One- and two-photon Jaynes–Cummings model: lowest level of a sector

A doublet (σz = ±1, σ₊ = σ₋† = |↑⟩⟨↓|) couples to an untruncated oscillator a. In units of a's quantum,
H = a†a + σz + 0.3(a²σ₊ + a†²σ₋) + 1.5(aσ₊ + a†σ₋).
Enclose the lowest energy E among the states that H connects to |1,↓⟩ (one quantum).

Bounds are rounded outwards (lower ones down, upper ones up). Gaps, misses and percentage errors come from the printed numbers.

a²σ₊ annihilates |1,↓⟩, and aσ₊ and a†²σ₋ alternately generate |1,↓⟩, |0,↑⟩, |2,↓⟩, |1,↑⟩, |3,↓⟩, …. In this chain d(n) = ⟨n|H|n⟩ and β(n) = ⟨n−1|H|n⟩², counting sites from 0.
|j+1,↓⟩: d(2j) = (j+1) − 1 = j, β(2j) = 0.09j(j+1).
|j,↑⟩: d(2j+1) = j + 1, β(2j+1) = 2.25(j+1).
Thus d = 0, 1, 1, 2, 2, 3, 3, 4, … and β = 0, 2.25, 0.18, 4.5, 0.54, 6.75, 1.08, 9, ….

For any weight q > 0, a link can lower the energy by at most qψ(n)² + (β/q)ψ(n−1)², by a completed square. So H ≥ diag R, with R(n) = d(n) − q(n) − β(n+1)/q(n+1) and q(0) = 0. The weights q(2j) = 0.4(j+1) and q(2j+1) = 0.75(j+1) give, for n ≥ 1,
R(2j) = j − 0.4(j+1) − 3 = 0.6j − 3.4,
R(2j+1) = j + 1 − 0.75(j+1) − 0.225(j+1) = 0.025j + 0.025.
So R = −3, 0.025, −2.8, 0.05, −2.2, … and E ≥ R(0) = −3.

Now keep sites 0 to 9 exact. Beyond site 9, R(n) ≥ R(10) = −0.4 ≥ x = −1.195, so there the pivots of H − x, eliminated inwards by p(n) = d(n) − x − β(n+1)/p(n+1), are at least q(n). From q(10) = 2.4, rounding down:
p(9): 6.195 − 2.7/2.4 → 5.07
p(8): 5.195 − 11.25/5.07 → 2.976
p(7): 5.195 − 1.8/2.976 → 4.59
p(6): 4.195 − 9/4.59 → 2.234
p(5): 4.195 − 1.08/2.234 → 3.711
p(4): 3.195 − 6.75/3.711 → 1.376
p(3): 3.195 − 0.54/1.376 → 2.802
p(2): 2.195 − 4.5/2.802 → 0.589
p(1): 2.195 − 0.18/0.589 → 1.889
p(0): 1.195 − 2.25/1.889 → 0.003
All are positive, so E ≥ −1.195. The state ψ = (50, −40, 29, −22, 12, −8, 4, −2, 1, −1) has Σψ² = 5655 and Σdψ² = 1600 + 841 + 968 + 288 + 192 + 48 + 16 + 4 + 5 = 3962, and the links subtract 2(2000√2.25 + 1160√0.18 + 638√4.5 + 264√0.54 + 96√6.75 + 32√1.08 + 8√9 + 2√1.8 + 1√11.25) ≥ 10704.5, so ⟨H⟩ ≤ (3962 − 10704.5)/5655 ≤ −1.192.

The coupling lowers the level by S = d(0) − E ≈ 1.19. Each row is a separate certificate, whose pivots keep more digits than the worked ones.
last site kept | lower (pivots) | upper (chain cut there) | gap/S | time
1 | −2.80 (tail) | −1.08 | 1.4 | 2 ms
3 | −2.20 (tail) | −1.16 | 0.87 | 3 ms
5 | −1.60 (tail) | −1.18 | 0.35 | 4 ms
8 | −1.19336 | −1.19283 | 4.5e-4 | 3 ms
11 | −1.1930559 | −1.1930509 | 4.2e-6 | 3 ms
14 | −1.193053251 | −1.193053194 | 4.8e-8 | 3 ms
(tail): set by the least R further out.

The bound −3 misses by 152% of S, of which 67% is ⟨R⟩ − R(0) and 33% the dropped squares. Uncertified, ⟨a†a⟩ ≈ 0.937 and ⟨σz⟩ ≈ −0.241.

Second-order perturbation theory about site 0 gives 0 − 2.25/1 ≈ −2.250, which is too low by 89% of S. Fourth order adds (2.25/1²)(2.25/1 − 0.18/1) ≈ 4.658, and the sum, 2.408, is too high by 303% of S.

With the couplings scaled by λ, new round weights, and the miss and S taken from each row's upper bound:
λ | bound from the least R | E | its miss/S
0.25 | −0.1875 | [−0.1262, −0.1261] | 49%
0.5 | −0.625 | [−0.413, −0.412] | 52%
1.5 | −7.55 | [−2.66, −2.65] | 185%
2 | −15.40 | [−6.00, −5.99] | 157%